Weighted clusters for the spin-1/2 Heisenberg model on the stacked triakis triangular lattice, J = (1, 1, 1, 1)

Spins 1/2 sit on the infinite stacked triakis triangular lattice (identical layers directly above each other). Its 3D cell has three sites (A, B1, B2), and A(1,0,0) is A shifted by (1,0,0) cells. Each cell's twelve bonds form four symmetry classes:
class 1, J₁ = 1: A–A(1,0,0), A–A(0,1,0), A–A(1,−1,0) (in a layer, making sheets)
class 2, J₂ = 1: A–B1, A–B1(1,0,0), A–B1(0,1,0), A–B2, A–B2(−1,0,0), A–B2(0,−1,0) (in a layer, making sheets)
class 3, J₃ = 1: A–A(0,0,1) (between layers, making chains)
class 4, J₄ = 1: B1–B1(0,0,1), B2–B2(0,0,1) (between layers, making chains)
H = Σ J Sᵢ·Sⱼ counts each bond once, with ħ = 1. Bound the ground-state energy per site, e.

Bounds are rounded outwards (lower ones down, upper ones up), and a tiny safety margin can shift even round values. Unless stated otherwise, gaps and percentages come from the printed numbers.

Let c₁, c₂, c₃, c₄ be the means of ⟨S·S⟩ over each class. Then e = c₁ + 2c₂ + (1/3)c₃ + (2/3)c₄. Adding angular momenta shows 3c₂ + 2c₄ ≥ −7/4 on a five-arm star (B1, A, A(−1,0,0), A(0,−1,0), B1(0,0,1), B1(0,0,−1)) and 6c₁ + 6c₂ + 2c₃ ≥ −4 on a 14-arm star. Multiplying by 1/3 and 1/6 and summing gives e ≥ −1.2500.

Any state bounds e from above. These repeat a unit along the given cell vectors, perhaps with commuting or disjoint gates on top, so that interval arithmetic can evaluate them on the infinite lattice.
optimized unit | repeated by | e ≤
twelve unentangled spins | (1,0,0) (1,−2,0) (0,0,2) | −0.5416
twelve spins with 48 commuting gates exp(−iθSᶻSᶻ), one a bond, in local axes | (1,0,0) (1,−2,0) (0,0,2) | −0.6884
one 12-site cluster | (1,0,0) (1,−2,0) (0,0,2) | −0.6348
one 12-site cluster joined by two 4-site and two 2-site gates | (1,0,0) (1,−2,0) (0,0,2) | −0.6739

For Anderson's cluster bound, spread one cell's total couplings, 3 for c₁, 6 for c₂, 1 for c₃ and 2 for c₄, over the matching terms in a cluster, to make an operator W. Averaged over its symmetry copies, ⟨W⟩ = 3e in the ground state, so e ≥ λ/3 for its lowest eigenvalue λ. The weights can be tuned, and other terms added with weights that cancel over equivalent places, since neither changes that average. These are six of 42 clusters tried with tuned weights, each the best trade-off of bound and simplicity in its size range, except III, picked as a weaker contrast:
I, a class-4 bond with four of its eight neighbours: B1, B1(0,0,1), A, A(0,0,1), A(−1,0,0), A(0,−1,0)
II, B1 with its five neighbours and three further sites: B1, A, A(−1,0,0), A(0,−1,0), B2(−1,−1,0), B1(0,0,1), B1(0,0,−1), A(0,0,1), A(0,0,−1)
III, a class-4 bond with its eight neighbours: B1, B1(0,0,1), B1(0,0,−1), B1(0,0,2), A, A(−1,0,0), A(0,−1,0), A(0,0,1), A(−1,0,1), A(0,−1,1)
IV, B1 with its five neighbours and five further sites: B1, A, A(−1,0,0), A(0,−1,0), B2(−1,−1,0), B1(0,0,1), B1(0,0,−1), A(−1,0,1), A(−1,0,−1), A(0,−1,1), A(0,−1,−1)
V, B1 with its five neighbours and six further sites: B1, A, A(−1,0,0), A(0,−1,0), B2(−1,−1,0), A(−1,−1,0), B1(0,0,1), B1(0,0,−1), A(−1,0,1), A(−1,0,−1), A(0,−1,1), A(0,−1,−1)
VI, B1 with its five neighbours and ten further sites: B1, A, A(−1,0,0), A(0,−1,0), B2(−1,−1,0), A(−1,−1,0), B1(0,0,1), B1(0,0,−1), A(−1,0,1), A(−1,0,−1), A(0,−1,1), A(0,−1,−1), A(0,0,1), A(0,0,−1), B2(−1,0,0), B2(0,−1,0)

The table has certified lower bounds on e, with the number of free weights in brackets. The gap is from a row's best bound to the best trial state's energy, relative to that energy's magnitude, 0.6884.
cluster | sites | bonds by class | equal weights | tuned weights | added pair terms | added four-site terms | gap | seconds
I | 6 | 3+4+1+1 | −1.2501 | −1.0709 (3) | −1.0709 (5) | −1.0709 (10) | 56% | <0.1
II | 9 | 3+7+2+2 | −1.1622 | −0.9300 (4) | −0.9299 (6) | −0.9278 (15) | 35% | 0.3
III | 10 | 6+6+3+3 | −0.9751 | −0.9676 (1) | −0.9615 (2) | −0.9606 (6) | 40% | 0.5
IV | 11 | 5+9+4+2 | −1.0375 | −0.9045 (5) | −0.9014 (9) | −0.8830 (79) | 28% | 3
V | 12 | 7+10+4+2 | −0.9700 | −0.8880 (7) | −0.8833 (13) | −0.8695 (141) | 26% | 9
VI | 16 | 11+16+6+2 | −0.9807 | −0.8676 (12) | −0.8555 (31) | not run | 24% | 29
On VI, tuned weights close 39% of the gap from −0.9807 and added pair terms 4.1%. The 9 sites of II beat the 10 of III by 0.0328.

Number the sites of VI from 1 to 16. Each row's terms share its weight evenly.
for | terms | equal weight | mean in a ground state of that W | tuned weight
c₁ | 2–3, 2–4 | 6/11 | 0.105 | 1.368
c₁ | 3–4 | 3/11 | −0.112 | 0.83
c₁ | 3–6, 4–6 | 6/11 | 0.066 | 0.388
c₁ | 9–11, 10–12 | 6/11 | −0.646 | 0.177
c₁ | 9–13, 10–14, 11–13, 12–14 | 12/11 | −0.036 | 0.237
c₂ | 1–2 | 0.375 | −0.247 | 1.095
c₂ | 1–3, 1–4 | 0.75 | −0.123 | 2.443
c₂ | 2–15, 2–16 | 0.75 | −0.211 | 0.286
c₂ | 3–5, 4–5 | 0.75 | −0.076 | 0.673
c₂ | 3–15, 4–16 | 0.75 | −0.595 | 0.444
c₂ | 5–6 | 0.375 | −0.731 | 0.108
c₂ | 7–9, 7–11, 8–10, 8–12 | 1.5 | −0.010 | 0.632
c₂ | 7–13, 8–14 | 0.75 | −0.464 | 0.319
c₃ | 2–13, 2–14 | 1/3 | −0.375 | 0.12
c₃ | 3–9, 3–10, 4–11, 4–12 | 2/3 | −0.175 | 0.88
c₄ | 1–7, 1–8 | 2 | −0.444 | 2
Equal weights let c₂ be −0.731 on 5–6 but −0.010 on the equivalent 7–9. Tuning gives these two terms the weights 0.11 and 0.16, and both means become −0.199 in a mixture of the tuned W's lowest states. For total Sᶻ = 1, 2, 3, 4, 5, W's lowest levels are −2.6029, −2.6029, −2.6029, −2.4968, −2.0980, and no other sector goes below the least of them. With these rounded weights, interval Cholesky factorization proves W ≥ −2.6029, so e ≥ −0.8677. The table's −0.8676 comes from a separate certificate, with the weights tuned to seven decimals.

That optimum still tells apart operators that the lattice makes equivalent. Added terms equalize the sets (a) and (b) in turn, each the best of up to four tried, using nine of the 19 further free weights.
set | added terms | mean just before its turn | weight
(a) | S·S on 1–9, 1–10, 1–11, 1–12 | 0.110 | −1.01
(a) | S·S on 1–13, 1–14 | 0.100 | −0.604
(a) | S·S on 2–7, 2–8 | 0.122 | 0.33
(a) | S·S on 3–7, 3–8, 4–7, 4–8 | 0.126 | 0.748
(a) | S·S on 5–9, 5–10, 5–11, 5–12 | 0.136 | 0.231
(a) | S·S on 9–15, 10–15, 11–16, 12–16 | 0.163 | 0.224
(a) | S·S on 13–15, 13–16, 14–15, 14–16 | 0.128 | 0.081
(b) | S·S on 2–9, 2–10, 2–11, 2–12 | 0.052 | 0.022
(b) | S·S on 3–11, 3–12, 4–9, 4–10 | 0.031 | −0.014
(b) | S·S on 3–13, 3–14, 4–13, 4–14 | 0.041 | −0.192
(b) | S·S on 6–9, 6–10, 6–11, 6–12 | 0.117 | 0.184
The 16 earlier weights are now 1.25, 0.814, 0.511, 0.168, 0.257, 1.188, 2.762, 0.283, 0.735, 0.529, 0.108, 0.288, 0.107, 0.069, 0.931, 2. With this rounding, W ≥ −2.5676, so e ≥ −0.8559, a gain of 0.0118. With unrounded weights, the two steps bring 71% and 29% of the gain. The table's −0.8555 comes from a separate certificate, with all 31 free weights tuned to seven decimals.

The best lower bound is the table's entry for VI with added pair terms, whose certificate isn't printed. So −0.8555 ≤ e ≤ −0.6884, which is 0.1468 to 0.3139 below the unentangled state's −0.5416.
uncertified mean | optimum of cluster VI | best trial state | difference × coefficient in e
c₁ | −0.0907 | 0.0593 | 0.1500
c₂ | −0.1993 | −0.2147 | −0.0308
c₃ | −0.3327 | −0.2903 | 0.0141
c₄ | −0.3828 | −0.3326 | 0.0335
The last column adds up to 0.1668, which differs from cluster VI's gap of 0.1671 owing to rounding.

Retuning cluster V, without added terms, at other values of J₄ gives these bounds, beside its uncertified means:
J₄ | e ≥ | c₁ | c₂ | c₃ | c₄
0.25 | −0.7424 | 0.02 | −0.32 | −0.26 | −0.19
0.5 | −0.7798 | −0.01 | −0.29 | −0.31 | −0.27
0.75 | −0.8302 | −0.07 | −0.24 | −0.33 | −0.33
1.25 | −0.9511 | −0.11 | −0.20 | −0.35 | −0.39
1.5 | −1.0183 | −0.13 | −0.18 | −0.36 | −0.41
2 | −1.1601 | −0.14 | −0.16 | −0.38 | −0.44
Used as a trial state at another J₄, the original ground state has energy e + ((2/3)c₄)(J₄ − 1), which can't be below that row's bound. Since e ≤ −0.6884, J₄ = 2 gives c₄ ≥ (−1.1601 + 0.6884)/(2/3) ≥ −0.708 and J₄ = 0.25 gives c₄ ≤ (−0.7424 + 0.6884)/(−0.5) ≤ 0.108.